Ising model on the honeycomb lattice, with J₁, J₂, J₃, J₄ and J₆

The infinite honeycomb lattice consists of the integer points (x, y) with x − y not divisible by 3, with metric R² = x² + xy + y². Each site has a spin σ = ±1, and H = Σ J σᵢσⱼ, counting each pair once, with couplings labelled by symmetry class.

class | R² | example | pairs per site
1 | 1 | (1,0) to (0,1) | 3/2
2 | 3 | (2,0) to (0,1) | 3
3 | 4 | (−1,0) to (1,0) | 3/2
4 | 7 | (−2,0) to (0,1) | 3
6 | 12 | (−2,0) to (0,2) | 3

Bound the ground-state energy per site, E₀, for (J₁, J₂, J₃, J₄, J₆) = (3, 1, −1, −1, 1), (10, 5, 4, 3, 3), (3, 1, 1, 1, 1) and (−12, 4, 3, −11, 6).

With spatial averages C = ⟨σᵢσⱼ⟩, the energy per site is E = (3/2)J₁C₁ + 3J₂C₂ + (3/2)J₃C₃ + 3J₄C₄ + 3J₆C₆. An inequality that holds in every state of a small cluster can be averaged over all the cluster's symmetry images. That makes it a linear constraint on these moments in any configuration, periodic or not. Below, a, b, c, … are the values on a cluster's sites, in order, and brackets give the classes of their pairs. Each step adds a constraint that the last optimum violates, and minimizes E again. The steps were picked from a wider search, with the final certificate known.

For (3, 1, −1, −1, 1), E = (9/2)C₁ + 3C₂ − (3/2)C₃ − 3C₄ + 3C₆. Term by term, E ≥ −15 at the moments (C₁, C₂, C₃, C₄, C₆) = (−1, −1, 1, 1, −1).
On the triangle a (1,0), b (2,0), c (0,1) [ab, ac in class 1; bc in 2], ⟨(a+b+c)²⟩ = 3 + 4C₁ + 2C₂ ≥ 1, as the sum is odd, so L₁ = 1 + 2C₁ + C₂ ≥ 0. It was −2 at the last optimum; now linear programming gives E ≥ −21/2 at (0, −1, 1, 1, −1).
On the triangle a (1,−1), b (−2,0), c (0,2) [ab, ac in 4; bc in 6], (b+c−a)² ≥ 1 gives L₂ = 1 − 2C₄ + C₆ ≥ 0. It was −2; now E ≥ −15/2 at (0, −1, 1, 0, −1).
On (−1,0), (1,0), (1,2) [ab, bc in 3; ac in 6], (a−b+c)² ≥ 1 gives L₃ = 1 − 2C₃ + C₆ ≥ 0. It was −2; now E ≥ −6 at (0, −1, 0, 0, −1).
On (2,−2), (−2,0), (0,2) [all pairs in class 6], (a+b+c)² ≥ 1 gives L₄ = 1 + 3C₆ ≥ 0. It was −2; now E ≥ −11/2 at (0, −1, 1/3, 1/3, −1/3).
On (−1,0), (1,0), (0,2) [bc in 2; ab in 3; ac in 4], (b+c−a)² ≥ 1 gives L₅ = 1 + C₂ − C₃ − C₄ ≥ 0. It was −2/3; now E ≥ −5 at (−1/3, −1/3, 1/3, 1/3, −1/3).
The certificate is E + 5 = (9/4)L₁ + (9/8)L₂ + (3/8)L₃ + (1/2)L₄ + (3/4)L₅, in which no term is negative. From above, a search of periodic cells suggests σ = −1 only where 4x − y ≡ 1, 2, 4, 11 mod 12 (8-site cell). Per cell 8 of 12, 16 of 24, 4 of 12, 8 of 24 and 16 of 24 pairs are antiparallel, which matches the optimum, so E₀ = −5.
Relative to the ordering energy (a uniformly random configuration’s energy minus this one’s), 5, the gap went 200%, 110%, 50%, 20%, 10%, 0, and dropping one constraint reopens it to 80% (L₁), 30% (L₂), 10% (L₃), 20% (L₄) or 10% (L₅). For general couplings the multipliers are 3J₁/4 on L₁, (3J₁ − 12J₂ − 12J₄)/8 on L₂, (3J₁ − 12J₂ − 6J₃)/8 on L₃, (4J₂ + J₃ + 2J₄ + 4J₆ − J₁)/4 on L₄ and (12J₂ − 3J₁)/4 on L₅. Varying J₃ alone, the proof holds for −3 ≤ J₃ ≤ −1/2.

For (10, 5, 4, 3, 3), E = 15C₁ + 15C₂ + 6C₃ + 9C₄ + 9C₆. With L₁ to L₅, E ≥ −33 at (0, −1, −1, −1, −1/3).
On (1,0), (3,1), (0,2) [ac in 2; ab, bc in 4], (a+b+c)² ≥ 1 gives L₆ = 1 + C₂ + 2C₄ ≥ 0. It was −2; now E ≥ −24 at (0, −1, −1, 0, −1/3).
On the sites of L₃, (a+b+c)² ≥ 1 gives L₇ = 1 + 2C₃ + C₆ ≥ 0. It was −4/3; now E ≥ −20 at (0, −1, −1/3, 0, −1/3).
On (2,0), (0,1), (1,2) [all pairs in class 2], (a+b+c)² ≥ 1 gives L₈ = 1 + 3C₂ ≥ 0. It was −2; now E ≥ −18 at (−1/3, −1/3, −1/3, −1/3, −1/3).
On a (2,−2), b (−2,0), c (−1,0), d (0,1), e (0,2) [bc, de in 1; cd in 2; ac, ad, bd, ce in 4; ab, ae, be in 6], ⟨(a+b+c+d+e)²⟩ = 5 + 4C₁ + 2C₂ + 8C₄ + 6C₆ ≥ 1, so L₉ = 2 + 2C₁ + C₂ + 4C₄ + 3C₆ ≥ 0. It was −4/3; now E ≥ −46/3 at (−1/3, −1/3, −5/9, −1/3, 1/9).
On a (1,0), b (2,0), c (0,1), d (2,1), e (0,2) [ab, ac, bd, ce in 1; ad, ae, bc, de in 2; be, cd in 3], ⟨(a+b+c+d+e)²⟩ = 5 + 8C₁ + 8C₂ + 4C₃ ≥ 1, so L₁₀ = 1 + 2C₁ + 2C₂ + C₃ ≥ 0. It was −8/9; now E ≥ −23/2 at (0, −1/3, −1/3, −1/6, −1/3).
On a (1,−1), b (1,0), c (2,0), d (−1,1), e (0,2) [ab, bc in 1; ac, bd, be, de in 2; ad, ce in 3; ae, cd in 4], ⟨(a+b+c+d+e)²⟩ = 5 + 4C₁ + 8C₂ + 4C₃ + 4C₄ ≥ 1, so L₁₁ = 1 + C₁ + 2C₂ + C₃ + C₄ ≥ 0. It was −1/6; now E ≥ −34/3 at (−1/9, −1/3, −1/9, −1/9, −1/3).
The certificate is E + 34/3 = L₄ + (1/3)L₈ + 2L₉ + 5L₁₀ + L₁₁. Take σ = −1 only at (0,1), (0,2), (1,2), with periods (3,0), (0,3) (6-site √3×√3 cell). Per cell 5 of 9, 12 of 18, 5 of 9, 10 of 18 and 12 of 18 pairs are antiparallel, which matches the optimum, so E₀ = −34/3.
Relative to the ordering energy, 34/3, the gap went 191%, 112%, 76%, 59%, 35%, 1.5%, 0, and dropping one constraint reopens it to 7.5% (L₄), 2.4% (L₈), 41% (L₉), 18% (L₁₀) or 1.5% (L₁₁). As C₄ = −1/9 − (1/6)L₄ − (1/18)L₈ + (1/6)L₉ − (1/3)L₁₀ + (1/3)L₁₁, any configuration within ε of E₀ has −1/9 − (1/6)ε ≤ C₄ ≤ −1/9 + (1/3)ε.

For (3, 1, 1, 1, 1), E = (9/2)C₁ + 3C₂ + (3/2)C₃ + 3C₄ + 3C₆. With L₁ to L₁₁, E ≥ −7/2 at (−2/3, 1/3, −1/3, 0, −1/3).
The certificate is E + 7/2 = (3/4)L₁ + (1/8)L₄ + (3/8)L₇ + (3/4)L₉ + (3/4)L₁₀. Take σ = −1 only where 7x − y ≡ 1, 2, 5, 7, 11, 16, 20, 22 mod 24 (16-site cell). Per cell 20 of 24, 16 of 48, 16 of 24, 24 of 48 and 32 of 48 pairs are antiparallel, which matches the optimum, so E₀ = −7/2.
Relative to the ordering energy, 7/2, dropping one constraint reopens the gap to 7.1% (L₁), 2.9% (L₄), 14% (L₇), 71% (L₉) or 9.5% (L₁₀). The simpler choice of σ = −1 only where x − y ≡ 1, 4, 8, 11 mod 12 (8-site cell) has moments (−2/3, 1/3, 0, 0, −1/3), so the certificate's nonzero terms are L₇ = 2/3 and L₁₀ = 1/3, and it lies (3/8)·(2/3) + (3/4)·(1/3) = 1/2 above the lower bound.

For (−12, 4, 3, −11, 6), E = −18C₁ + 12C₂ + (9/2)C₃ − 33C₄ + 18C₆. With L₁ to L₁₁, E ≥ −83/2 at (1, −1/3, −1, 1, 1).
On the sites of L₉, ⟨(a+b−c−d+e)²⟩ = 5 − 4C₁ + 2C₂ − 8C₄ + 6C₆ ≥ 1, so L₁₂ = 2 − 2C₁ + C₂ − 4C₄ + 3C₆ ≥ 0. It was −4/3; now E ≥ −61/2 at (1, −1/3, −1, 2/3, 1).
On a (1,−1), b (−2,0), c (−1,0), d (0,1), e (0,2) [bc, de in 1; ac, ad, cd in 2; ab, ae, bd, ce in 4; be in 6], ⟨(a−b+c+d−e)²⟩ = 5 − 4C₁ + 6C₂ − 8C₄ + 2C₆ ≥ 1, so L₁₃ = 2 − 2C₁ + 3C₂ − 4C₄ + C₆ ≥ 0. It was −8/3; now E ≥ −51/2 at (1, 1, −1, 1, 1).
On a (0,−2), b (0,−1), c (−2,0), d (1,0), e (2,0), f (−1,1), g (0,1), k (−2,2), add these lines, whose means follow the arrows:
  −(ab + dg + fg + fk) − 2de → −6C₁
  2df + bd + bf + eg − bc → 4C₂
  ac + ck → 2C₃
  −(ad + af + be + bk + cg + dk) − 2ef → −8C₄
  ae + ak + ek → 3C₆
Over 2⁸ states the least sum is −5, so L₁₄ = 5 − 6C₁ + 4C₂ + 2C₃ − 8C₄ + 3C₆ ≥ 0. It was −4; now E ≥ −75/4 at (0, 0, −1/2, 1/2, 0).
On a (−1,0), b (1,0), c (2,0), d (−1,1), e (1,2) [ad, bc in 1; bd, ce in 2; ab, be in 3; cd, de in 4; ac in a further class 5, with R² = 9; ae in 6], ⟨(a+b+c−d+e)²⟩ = 5 + 4C₃ − 4C₄ + 2C₆ + 2C₅ ≥ 1, so 2 + 2C₃ − 2C₄ + C₆ + C₅ ≥ 0. On a (0,−1), b (1,0), c (2,0), d (−2,2), e (0,2) [bc in 1; ab, be in 2; ce, de in 3; ac, ad, bd in 4; ae in 5; cd in 6], ⟨(c+d+e−a−b)²⟩ = 5 − 2C₁ + 4C₃ − 6C₄ + 2C₆ − 2C₅ ≥ 1, so 2 − C₁ + 2C₃ − 3C₄ + C₆ − C₅ ≥ 0. Adding these two cancels C₅ and leaves L₁₅ = 4 − C₁ + 4C₃ − 5C₄ + 2C₆ ≥ 0. It was −1/2; now E ≥ −37/2 at (1/9, 1/9, −1/3, 5/9, 1/9).
The certificate is E + 37/2 = (1/4)L₂ + 4L₁₂ + L₁₃ + (5/4)L₁₄ + (1/2)L₁₅. Take σ = +1 only at (1,0), (5,0), (0,1), (5,1), (0,5), (1,5), with periods (3,3), (−3,6) (18-site 3×3 cell). Per cell 12 of 27, 24 of 54, 18 of 27, 12 of 54 and 24 of 54 pairs are antiparallel, which matches the optimum, so E₀ = −37/2.
Relative to the ordering energy, 37/2, the gap went 124%, 65%, 38%, 1.4%, 0, and dropping one constraint reopens it to 0.54% (L₂), 16% (L₁₂), 2.2% (L₁₃), 15% (L₁₄) or 1.4% (L₁₅). The simpler choice of σ = +1 everywhere has moments (1, 1, 1, 1, 1), so the certificate's nonzero term is L₁₅ = 4, and it lies (1/2)·4 = 2 above the lower bound.

The searches whose results were kept took 0.2 s, with candidate clusters and inequalities already listed.